The lowest ¹S level of He, with all forces screened at κ = 0.4

Two electrons move in continuous space around a fixed nucleus of charge 2. In atomic units,
H = p₁²/2 + p₂²/2 − 2exp(−0.4r₁)/r₁ − 2exp(−0.4r₂)/r₂ + exp(−0.4r₁₂)/r₁₂.
The ¹S sector has L = 0, even parity and symmetry in the positions of 1 and 2. Its continuum starts at E∞, the screened 1s energy of He⁺. Enclose its lowest level E₁, relative to the binding energy B₁ = E∞ − E₁, taking the bound on E₂ from a homotopy.

Bounds and the final range are rounded outwards (lower ends down, upper ends up), but Ritz values along the path to the nearest. Gaps, shortfalls and margins come from the printed numbers, unless stated otherwise.

The start. Dropping exp(−0.4r₁₂)/r₁₂ leaves H(0), two electrons in −2exp(−0.4r)/r. Counting nodes in interval arithmetic gives −1.307234046 ≤ E∞ ≤ −1.307234045. Every other orbital lies above −0.049, and twice that exceeds E∞, so below E∞ one electron stays in 1s. Screening raises a level by between 0 and 0.8:
orbital | Coulomb | screened ≥ | Coulomb + 0.8
1s | −2.0000 | −1.3073 | −1.2000
2s | −0.5000 | −0.0485 | 0.3000
There is no 3s level below −0.02.
Adding E∞, the lowest ¹S levels of H(0) are at least −2.6146 (1s²), −1.3558 (1s2s) and −1.3273 (all the rest).

The homotopy. H(t) = H(0) + t exp(−0.4r₁₂)/r₁₂ increases with t, so a lower bound on a level holds for all later t. Each step picks a t at which level j is still under the known bound ρ on level j + 1, and bounds level j by Temple's inequality, Eⱼ ≥ ⟨H⟩ − σ²/(ρ − ⟨H⟩), for a function of 81 terms with variance σ². It starts from H(0)'s level 3, and rounds each bound down:
t | known | ⟨H(t)⟩ | σ² | new
0.24 | E₃ ≥ −1.3273 | −1.33051 | 1.16e-5 | E₂ ≥ −1.3342
So the index falls from 3 to 2.

The lowest Ritz values along the path, in the homotopy's space of 81 terms, with – for those above E∞:
t | E₁ | E₂
0 | −2.6145 | −1.3557
0.25 | −2.4013 | −1.3297
0.5 | −2.2063 | −1.3143
0.75 | −2.0288 | −1.3077
1 | −1.8684 | –

Temple and Lehmann. Take the bound on E₂ as ρ = −1.3342. No level lies between E₁ and ρ, so (H − E₁)(H + 1.3342) ≥ 0. Any ψ with ⟨H⟩ < −1.3342 and variance σ² then gives E₁ ≥ ⟨H⟩ − σ²/(−1.3342 − ⟨H⟩). Temple's bound uses the lowest Rayleigh–Ritz function, and Lehmann's the function that maximizes the right-hand side, among
ψ = P(Ω) exp(−2r₁ − 2r₂) + P(Ω − 2) exp(−4.4r₁ − 4.4r₂) + (1 ↔ 2),
where each P(n) is any polynomial of degree n in r₁, r₂, r₁₂ (absent for n < 0). The table gives the Ritz upper bound, that function's variance, the two lower bounds, and the gap from Lehmann to Ritz.
Ω | terms | Ritz | σ² | Temple | Lehmann | gap/B₁ | seconds
0 | 1 | −1.68 | 1.14 | −5.0 | −5.0 | 5.9 | 0.03
1 | 3 | −1.84 | 0.215 | −2.27 | −2.02 | 0.32 | 0.04
2 | 8 | −1.8669 | 0.0262 | −1.917 | −1.879 | 0.022 | 0.1
3 | 16 | −1.86822 | 0.00432 | −1.8764 | −1.8708 | 0.0046 | 0.2
5 | 47 | −1.868449 | 9.64e-5 | −1.86863 | −1.868513 | 1.1e-4 | 0.8
7 | 104 | −1.8684505 | 2.20e-6 | −1.8684547 | −1.8684525 | 3.6e-6 | 3
9 | 195 | −1.86845054 | 3.11e-7 | −1.86845113 | −1.86845083 | 5.2e-7 | 10
At Ω = 2, by the unrounded values, Lehmann gives up about 0.0017 in ⟨H⟩ to cut σ² from 0.0262 to 0.00717. Interval arithmetic certifies −1.86845083 ≤ E₁ ≤ −1.86845054, and the upper bound gives the scale B₁ ≈ 0.5612.

A certificate of 8 terms:
ψ = (1 + 0.29r₂ + 0.39r₁₂ − 0.34r₁r₂ + 0.3r₂r₁₂ − 0.12r₁₂² + 0.27r₂³ + 0.12r₁r₂²) exp(−2r₁ − 2r₂) + (1 ↔ 2)
has ⟨H⟩ ≈ −1.8670 and σ² ≈ 0.00983. Subtracting 0.00983/0.5328 gives E₁ ≥ −1.886, which is 0.031 B₁ short of the upper bound. Refitting without each term in turn, with unrounded coefficients, multiplies the shortfall by 51, 1.7, 8.5, 1.7, 2.2, 2.7, 3.2, 1.2.

Where the slack in E₁ is. By quadrature, each range of the larger distance holds these shares of the Ritz function's probability and variance:
max(r₁, r₂) | probability at Ω = 7 | σ² at Ω = 2 | σ² at Ω = 7
below 0.2 | 0.1% | 19.8% | 41.8%
0.2 to 0.6 | 8.3% | 36.2% | 32.8%
0.6 to 1 | 26.7% | 12.3% | 8.4%
1 to 4 | 64.7% | 31.3% | 16.3%
above 4 | 0.2% | 0.4% | 0.7%

What the starting level buys:
start at t = 0 | steps in t | E₂ ≥ | margin over E₁'s upper bound, in B₁
E₂ ≥ −1.3558 | none | −1.3558 | 0.91
E₃ ≥ −1.3273 | 0.24 | −1.3342 | 0.95

What follows. One unit of energy is about 27.211 eV, and the approximate values come from the lower ends. The last 2 columns show how far each lower bound falls short of the best upper one, divided by that level's scale.
k | Bₖ | ≈ Bₖ in eV | H(0) | Lehmann
1 | 0.56121649 to 0.56121679 | 15.3 | 1.3 | 5.2e-7
Any second ¹S level is bound by at most 0.027.